Low levels of the Haken exciton potential, bounded by tangent power laws

In the continuum in three dimensions, H = −½∇² + V(r) in atomic units, with V(r) = −(1 + 0.5(e^(−0.5r) + e^(−r)))/r. A level (n,ℓ) has n radial nodes and angular momentum ℓ. Bound (0,0), (0,1), (0,2), (1,1), (1,2), (0,4), (2,1), (1,3) and (3,0), with errors relative to each level's binding energy.

Bounds are rounded outwards (lower ones down, upper ones up). Errors and gaps come from the printed numbers.

Here V′ = 1/r² + 0.25(2 + r)e^(−0.5r)/r² + 0.5(1 + r)e^(−r)/r² is positive, and V″ = −2/r³ − 0.125(8 + 4r + r²)e^(−0.5r)/r³ − 0.5(2 + 2r + r²)e^(−r)/r³. If V is a convex function of h(r), each tangent c + a h lies below V and bounds every level from below, by min–max. Concavity gives upper bounds. Any contact radius t is valid. The tables round the best t, and give the tangent's a and c, the level in the potential a h, and the bound that results. Errors are measured from the middle of the node count's intervals, in the last table.

For h = −1/r, rV″ + 2V′ = −0.125e^(−0.5r) − 0.5e^(−r) is negative, so V is concave in h. Then a = 1 + 0.25(2 + t)e^(−0.5t) + 0.5(1 + t)e^(−t) and c = 0.25e^(−0.5t) + 0.5e^(−t). The Coulomb levels give E ≤ c − 0.5a²/N², with N = n + ℓ + 1. This is best where t³V′ = t + 0.25t(2 + t)e^(−0.5t) + 0.5t(1 + t)e^(−t) equals N².
level | N | t | a | c | level of a h | upper | error
(0,0) | 1 | 0.52 | 1.9376 | 0.4900 | −1.8771 | −1.387 | 3.2%
(0,1) | 2 | 2.9 | 1.3946 | 0.0862 | −0.2431 | −0.156 | 13%
(0,2) | 3 | 8.7 | 1.0353 | 0.00331 | −0.05955 | −0.0562 | 3.4%
(1,1) | 3 | 8.7 | 1.0353 | 0.00331 | −0.05955 | −0.0562 | 16%
(1,2) | 4 | 16 | 1.0015 | 0.00008 | −0.03134 | −0.0312 | 3.7%
(0,4) | 5 | 25 | 1.0000252 | 0.00000093 | −0.02000101 | −0.0200000 | 0.031%
(2,1) | 4 | 16 | 1.0015 | 0.00008 | −0.03134 | −0.0312 | 13%
(1,3) | 5 | 25 | 1.000025 | 0.0000009 | −0.0200010 | −0.020000 | 0.45%
(3,0) | 4 | 16 | 1.0015 | 0.00008 | −0.03134 | −0.0312 | 20%

For h = −1/r^(3/2), rV″ + 5V′/2 = 0.5/r² − 0.125(1 + r)(r − 2)e^(−0.5r)/r² − 0.25(1 + 2r)(r − 1)e^(−r)/r² is positive, so V is convex in h. Then a = 2√t/3 + √t (2 + t)e^(−0.5t)/6 + √t (1 + t)e^(−t)/3 and c = −1/(3t) + (t − 1)e^(−0.5t)/(6t) + (2t − 1)e^(−t)/(6t). By scaling, E ≥ c + 0.5ε(2a)⁴, where ε is a node-count bound for −∇² − 1/r^(3/2).
level | ε | t | a | c | level of a h | lower | error
(0,0) | −0.29863 | 0.36 | 0.7869 | −1.264 | −0.916 | −2.18 | 52%
(0,1) | −0.0026538 | 2.3 | 1.52245 | −0.088945 | −0.114059 | −0.204 | 14%
(0,2) | −0.00019705 | 7.7 | 1.949 | −0.04006 | −0.02275 | −0.0629 | 8.1%
(1,1) | −0.00043492 | 5.5 | 1.77164 | −0.05065 | −0.03428 | −0.0850 | 27%
(1,2) | −0.000055882 | 12.3 | 2.356 | −0.02677 | −0.01377 | −0.0406 | 25%
(0,4) | −0.0000080925 | 24 | 3.266 | −0.01389 | −0.00737 | −0.0213 | 6.5%
(2,1) | −0.00011355 | 9.5 | 2.1067 | −0.03377 | −0.01789 | −0.0517 | 45%
(1,3) | −0.000012278 | 20 | 2.982 | −0.01666 | −0.00777 | −0.0245 | 22%
(3,0) | −0.00030303 | 6.5 | 1.8493 | −0.045351 | −0.028353 | −0.0738 | 90%

From below, V ≥ −2/r gives E ≥ −2/N²: −2.00 for (0,0), −0.500 for (0,1), −0.223 for (0,2), −0.223 for (1,1), −0.1250 for (1,2), −0.0800 for (0,4), −0.1250 for (2,1), −0.0800 for (1,3) and −0.1250 for (3,0).

A validated node count gives the true levels. They are shown with the gap between the best bounds above, the uncertified mean radius, and the local power 1 + rV″/V′ there:
level | E between | envelope gap | ⟨r⟩ | power
(0,0) | −1.4333 and −1.4332 | 43% | 0.787 | −1.10
(0,1) | −0.1788 and −0.1787 | 27% | 3.50 | −1.35
(0,2) | −0.05819 and −0.05818 | 12% | 9.78 | −1.09
(1,1) | −0.06712 and −0.06711 | 43% | 10.3 | −1.08
(1,2) | −0.03242 and −0.03241 | 29% | 20.1 | −1.00
(0,4) | −0.02000616 and −0.02000615 | 6.5% | 27.5 | −1.00
(2,1) | −0.03576 and −0.03575 | 57% | 20.1 | −1.00
(1,3) | −0.0200896 and −0.0200895 | 22% | 31.3 | −1.00
(3,0) | −0.03883 and −0.03882 | 110% | 19.4 | −1.00

Of the eight steps between these levels in order of energy, the envelopes prove (0,0) < (0,1), (0,1) < (1,1) and (1,2) < (1,3). Concavity in −1/r itself (Baumgartner–Grosse–Martin) puts (1,1) below (0,2), (2,1) below (1,2), (1,3) below (0,4) and (3,0) below (2,1), in fact by 0.0089, 0.0033, 0.000083 and 0.0031.